Lower bounds from spin-reflection positivity for an acyclic C₁₂H₁₄ hydrocarbon in the Pariser–Parr–Pople model

The molecule is C₁₂H₁₄, with the SMILES C=CC(C=C)=CC=C(C=C)C=C. Its 12 carbons, numbered in that order, have one π orbital each, and the 11 bonds are 1–2–3–4–5, 6–7–8–9–10, 11–12, 3–6 and 8–11. The Hamiltonian is H = −t Σ hᵢⱼ + U Σ nᵢ↑nᵢ↓ + Σ Vᵢⱼ(nᵢ − 1)(nⱼ − 1), where hᵢⱼ = Σσ (c†ᵢσ cⱼσ + h.c.) hops along a bond. Here t = 2.4 eV and U = 11.26 eV. The geometry is idealized as flat, with bonds of 1.4 Å and 120° angles; 1–2–3–4, 6–3–4–5, 2–3–6–7, 3–6–7–8, 6–7–8–9, 11–8–9–10 and 7–8–11–12 are trans. The last sum has each pair of atoms once. At r Å apart, Vᵢⱼ is Ohno's form U/√(1 + (Ur/14.4)²) rounded to 0.01 eV, which at the shortest distances gives 7.59 eV at 1.40 Å, 5.25 eV at 2.425 Å and 4.68 eV at 2.80 Å.

E(M) is the lowest energy of this finite lattice model with 12 π electrons and Sᶻ = M, that is, with total spin at least M. We certify these energies and the spin gap.

Bounds are rounded outwards (lower ones down, upper ones up), unless marked ≈. Differences and percentages come from the printed numbers, and errors marked < are rounded up.

Atoms 1, 3, 5, 7, 9 and 11 form one sublattice, against six in the other, and we start from half the difference, M = 0. Exchange particles and holes for the down spins, with a sign on one sublattice. A state becomes a 924×924 matrix W, indexed by the occupations a of six up electrons and b of six down holes. H acts as L(W) = TW + WT + D∘W, where T is the spinless hopping, ∘ multiplies entries, and D(a, b) = ½Σᵢⱼ Vᵢⱼ(aᵢ − bᵢ)(aⱼ − bⱼ) with Vᵢᵢ = 11.26 eV. Moving one electron from atom 1 to 2 costs D = 11.26 − 7.59 = 3.67 eV. The matrix V has no eigenvalue below 1.78 eV, so the cross term −a·Vb is minus a Gram matrix.

Replacing a Hermitian W by |W| can't raise that term and changes no other, so some lowest state has W₀ ⪰ 0 (Lieb). If W ≻ 0 and L(W) ⪰ eW, then E(0) tr(W₀W) = tr(W₀L(W)) ≥ e tr(W₀W). This matrix form of Barta's bound needs only 924×924 factorizations for 853,776 amplitudes. The Hückel levels are ±5.076, ±4.466, ±2.400 (three times) and ±0.610 eV. W = 1 has L(W) = 2T, so the lowest six give e ≈ 2×(−17.352) = −34.704 eV. The best determinant found gives −22.56277 eV and a converged Lanczos vector −24.39508 eV. Errors below are measured from the latter, as shares of the correlation energy between the two, 1.83231 eV.

The matrix exp(−βT) is a projected spin-density-wave state, and multiplying its entries by exp(−gD), a Jastrow factor, keeps it positive (β and g are in 1/eV). With tr W² = 1 and δ = 10⁻⁷ added to the diagonal, the largest e and the Rayleigh quotient bracket E(0) (a dash is below −100):

β | g = 0 | g = 0.02 | g = 0.05 | g = 0.07 | g = 0.1
0.3 | [−32.0, −21.6] | [−26.9, −21.2] | [−26.5, −20.6] | [−26.8, −20.0] | [−27.4, −19.0]
0.5 | [–, −23.0] | [−68, −23.3] | [−27.6, −23.40] | [−25.5, −23.2] | [−26.1, −22.7]
0.7 | [–, −22.9] | [–, −23.50] | [−44, −23.95] | [−28.2, −24.04] | [−26.0, −23.88]
1.5 | [–, −22.2] | [–, −22.9] | [−71, −23.76] | [−52, −24.06] | [−41, −24.21]
3 | [–, −21.9] | [–, −22.7] | [−100, −23.56] | [−84, −23.89] | [−85, −24.09]
10 | [–, −21.8] | [–, −22.6] | [–, −23.51] | [–, −23.85] | [–, −24.06]

The best lower bound here, at β = 0.5 and g = 0.07, errs by 60%, and the best upper bound, at β = 1.5 and g = 0.1, by 10%. The latter state's own lower bound is worse than that of W = 1. Lanczos vectors grown from W = 1 needn't be positive, so δ is tuned for their lower bounds.

steps | least eigenvalue of W | δ | E(0) ≥ | error | E(0) ≤ | error
4 | −0.04 | 0.1 | −29.54 | 281% | −18.966 | 296%
8 | −0.01 | 0.1 | −25.98 | 86% | −23.792 | 33%
12 | −0.008 | 0.1 | −27.43 | 166% | −24.344 | 2.8%
16 | −5×10⁻⁴ | 0.01 | −25.45 | 58% | −24.3899 | 0.28%
24 | −3×10⁻⁵ | 0.001 | −24.67 | 15% | −24.39508 | <0.0006%
32 | −8×10⁻⁷ | 10⁻⁵ | −24.3985 | 0.19% | −24.39508 | <0.0006%

After 85 Lanczos steps, W's eigenvalues begin 0.876, 0.288, 0.180, 0.156 and 0.154, and 36 of the 924 are below 10⁻⁷. With δ = 10⁻⁹ it proves −24.39510 ≤ E(0) ≤ −24.39508 eV, in 6.7 s. Other sectors go the same way.

M | size of W | free electrons | E(M) ≥ | E(M) ≤ | E(M) − E(M − 1)
0 | 924 | −34.704 | −24.3951 | −24.3950 | –
1 | 792 | −33.484 | −23.4741 | −23.4740 | [0.9209, 0.9211]
2 | 495 | −28.684 | −20.1302 | −20.1301 | [3.3438, 3.3440]
3 | 220 | −23.884 | −16.7369 | −16.7368 | [3.3932, 3.3934]
4 | 66 | −19.084 | −13.2892 | −13.2891 | [3.4476, 3.4478]
5 | 12 | −10.152 | −6.8194 | −6.8193 | [6.4697, 6.4699]
6 | 1 | 0.000 | 0.0000 | 0.0000 | [6.8193, 6.8194]

So the ground state is a singlet, and the lowest state of higher spin is 0.9209 to 0.9211 eV above it, against 1.220 eV for free electrons.